A quantum dot of 23 unit cubes in three layers

Layer 1:
· · · ·
A · · ·
B C D E

Layer 2:
F G H I
J K L M
N O P Q

Layer 3:
· R S ·
T U V ·
W · · ·

Layers are stacked along z, with x to the right and y up the page. Bound the lowest eigenvalue λ of the continuum −∇² in the union of A to W, with ψ = 0 on its surface. Is the seven-point finite-difference eigenvalue a bound here?

Bounds are rounded outwards (lower ones down, upper ones up). Gaps come from the printed bounds.

Enlarging the dot lowers λ, so the enclosing 4×3×3 box gives λ ≥ π²(1/16 + 1/9 + 1/9) ≥ 2.810. The ball of the same volume 23, with a radius just under 1.7642, lies lower too (Faber–Krahn), so λ ≥ π²/1.7642² ≥ 3.171. Along a wall-to-wall chord of length ℓ, the kinetic energy is at least π²/ℓ² per unit probability. Summed over the axis-parallel chords through a point, 1/ℓ² is 1/16 + 1/9 + 1/9 = 41/144 in J and N; 1/16 + 1/9 + 1/4 = 61/144 in B, G, H, K, L, O, P and Q; 1/9 + 1/9 + 1/4 = 17/36 in T; 1/9 + 1/4 + 1/4 = 11/18 in U and V; 1/4 + 1/4 + 1/4 = 3/4 in R and S; 1/16 + 1/9 + 1 = 169/144 in F, I and M; and no less in A, C, D, E and W. So λ ≥ 41π²/144 ≥ 2.810.

A plane section, which costs at least its own lowest level (certified separately), can replace two of the chords. Each cube then pays for its section and for the chord normal to it.

normal | sections and their lower bounds | a cheapest cube | λ ≥
x | ABFJNTW 3.26; CGKORU, DHLPSV 4.66; EIMQ 9.35 | B: 3.26 + π²/16 | 3.87
y | BCDENOPQW 3.04; AJKLMTUV 3.41; FGHIRS 4.48 | N: 3.04 + π²/9 | 4.13
z | FGHIJKLMNOPQ 1.71; RSTUVW 4.66; ABCDE 9.31 | J: 1.71 + π²/9 | 2.80

The inscribed 2×2×2 box GHKLRSUV gives λ ≤ 3π²/4 ≤ 7.403. A better trial state mixes the normalized ground states of three boxes, each extended by zero: u₁ on GHKLRSUV (2×2×2, level 7.403), u₂ on FGHIJKLMNOPQ (4×3×1, level 11.59) and u₃ on JKLTUV (3×1×2, level 13.44). Where they overlap, (∫uᵢuⱼ, ∫∇uᵢ·∇uⱼ) is (0.412, 1.73) for u₁u₂; (0.486, 2.94) for u₁u₃; (0.383, 1.61) for u₂u₃. These are rounded to the safe side, and ψ = 10u₁ + 3u₂ + u₃ has ∫ψ² ≥ 146.738 and ∫|∇ψ|² ≤ 1030.31, so λ ≤ 7.022.

Hersch's method gives each shared face its own number p, and adds p∫ψ² over that face to the energy on one side and −p∫ψ² on the other, which changes nothing in total. Each cube then separates into intervals with these Robin coefficients at their ends (∞ at walls), and λ is at least the lowest cube's level. The table gives each interval's two coefficients and its ground state, with rounded constants and coordinates measured within the cube, and adds up the exact levels, each rounded down.

cube | x ends: ground state | y | z | level ≥
A | (∞, ∞): sin(πx) | (−0.4, ∞): sin(1.26(1−y)) | (∞, −2.4): sinh(2.36z) | 9.86 + 1.59 − 5.56 = 5.89
B | (∞, 0.3): sin(1.74x) | (∞, 0.4): sin(1.79y) | (∞, −1.2): sinh(0.790z) | 3.03 + 3.20 − 0.63 = 5.60
C | (−0.3, 0.3): exp(−0.3x) | (∞, ∞): sin(πy) | (∞, −2.1): sinh(2.03z) | −0.09 + 9.86 − 4.12 = 5.65
D | (−0.3, 1.2): sin(0.642(1−x) + 0.49) | (∞, ∞): sin(πy) | (∞, −2.2): sinh(2.14z) | 0.41 + 9.86 − 4.58 = 5.69
E | (−1.2, ∞): sinh(0.790(1−x)) | (∞, ∞): sin(πy) | (∞, −1.9): sinh(1.80z) | −0.63 + 9.86 − 3.24 = 5.99
F | (∞, −1.6): sinh(1.43x) | (−1.6, ∞): sinh(1.43(1−y)) | (∞, ∞): sin(πz) | −2.04 − 2.04 + 9.86 = 5.78
G | (1.6, 0.3): cos(1.18x − 0.93) | (−0.5, ∞): sin(1.17(1−y)) | (∞, 0.2): sin(1.69z) | 1.39 + 1.35 + 2.85 = 5.59
H | (−0.3, 2.5): sin(0.903(1−x) + 0.35) | (−0.2, ∞): sin(1.43(1−y)) | (∞, 0.2): sin(1.69z) | 0.81 + 2.05 + 2.85 = 5.71
I | (−2.5, ∞): sinh(2.46(1−x)) | (−0.3, ∞): sin(1.35(1−y)) | (∞, ∞): sin(πz) | −6.08 + 1.82 + 9.86 = 5.60
J | (∞, −0.4): sin(1.26x) | (0.6, 1.6): cos(1.31y − 0.43) | (2.4, 0.9): sin(1.53z + 0.57) | 1.59 + 1.72 + 2.35 = 5.66
K | (0.4, 0.3): cos(0.812x − 0.46) | (1, 0.5): cos(1.14y − 0.72) | (∞, 0.7): sin(1.92z) | 0.65 + 1.29 + 3.68 = 5.62
L | (−0.3, 2.2): sin(0.862(1−x) + 0.37) | (1.1, 0.2): cos(1.02y − 0.82) | (∞, 0.8): sin(1.96z) | 0.74 + 1.03 + 3.83 = 5.60
M | (−2.2, ∞): sinh(2.14(1−x)) | (0.3, 0.3): cos(0.756y − 0.38) | (∞, ∞): sin(πz) | −4.58 + 0.57 + 9.86 = 5.85
N | (∞, 0): sin(πx/2) | (∞, −0.6): sin(1.05y) | (1.2, 1.3): cos(1.43z − 0.70) | 2.46 + 1.10 + 2.05 = 5.61
O | (0, 0.3): cos(0.522x) | (∞, −1): y | (2.1, ∞): sin(2.31(1−z)) | 0.27 + 5.33 = 5.60
P | (−0.3, 1.4): sin(0.702(1−x) + 0.46) | (∞, −1.1): sinh(0.553y) | (2.2, ∞): sin(2.33(1−z)) | 0.49 − 0.31 + 5.41 = 5.59
Q | (−1.4, ∞): sinh(1.14(1−x)) | (∞, −0.3): sin(1.35y) | (1.9, ∞): sin(2.27(1−z)) | −1.31 + 1.82 + 5.14 = 5.65
R | (∞, 0.3): sin(1.74x) | (−0.8, ∞): sin(0.759(1−y)) | (−0.2, ∞): sin(1.43(1−z)) | 3.03 + 0.57 + 2.05 = 5.65
S | (−0.3, ∞): sin(1.35(1−x)) | (−0.3, ∞): sin(1.35(1−y)) | (−0.2, ∞): sin(1.43(1−z)) | 1.82 + 1.82 + 2.05 = 5.69
T | (∞, −0.9): sin(0.542x) | (1.9, ∞): sin(2.27(1−y)) | (−0.9, ∞): sin(0.542(1−z)) | 0.29 + 5.14 + 0.29 = 5.72
U | (0.9, 0.2): cos(0.959x − 0.75) | (∞, 0.8): sin(1.96y) | (−0.7, ∞): sin(0.921(1−z)) | 0.91 + 3.83 + 0.84 = 5.58
V | (−0.2, ∞): sin(1.43(1−x)) | (∞, 0.3): sin(1.74y) | (−0.8, ∞): sin(0.759(1−z)) | 2.05 + 3.03 + 0.57 = 5.65
W | (∞, ∞): sin(πx) | (∞, −1.9): sinh(1.80y) | (−1.3, ∞): sinh(0.978(1−z)) | 9.86 − 3.24 − 0.96 = 5.66

Hence λ ≥ 5.58, set by U, which beats the planes' 4.13. Subdividing tightens this. Each row below uses the optimal p on its grid for the lower bound, and Rayleigh–Ritz with piecewise triquadratic functions for the upper one. Graded parts grow as 1:3:5 from both ends.

parts per side | numbers p | functions | lower | upper | gap/upper | time
1 | 38 | 79 | 5.64 | 6.49 | 13% | 10 ms
2 equal | 428 | 1015 | 5.94 | 6.38 | 6.9% | 50 ms
4 equal | 3920 | 9871 | 6.13 | 6.34 | 3.3% | 1.0 s
4 graded | 3920 | 9871 | 6.18 | 6.32 | 2.2% | 1.0 s
6 graded | 13788 | 35399 | 6.241 | 6.312 | 1.1% | 14 s

On a box, the seven-point Laplacian always underestimates λ. On this region it gives, in floating point:

spacing | inner points | eigenvalue | verdict
1/2 | 79 | 6.473 | too high
1/3 | 371 | 6.484 | too high
1/4 | 1015 | 6.456 | too high
1/6 | 3911 | 6.411 | too high
1/8 | 9871 | 6.384 | too high

So it is not a lower bound here.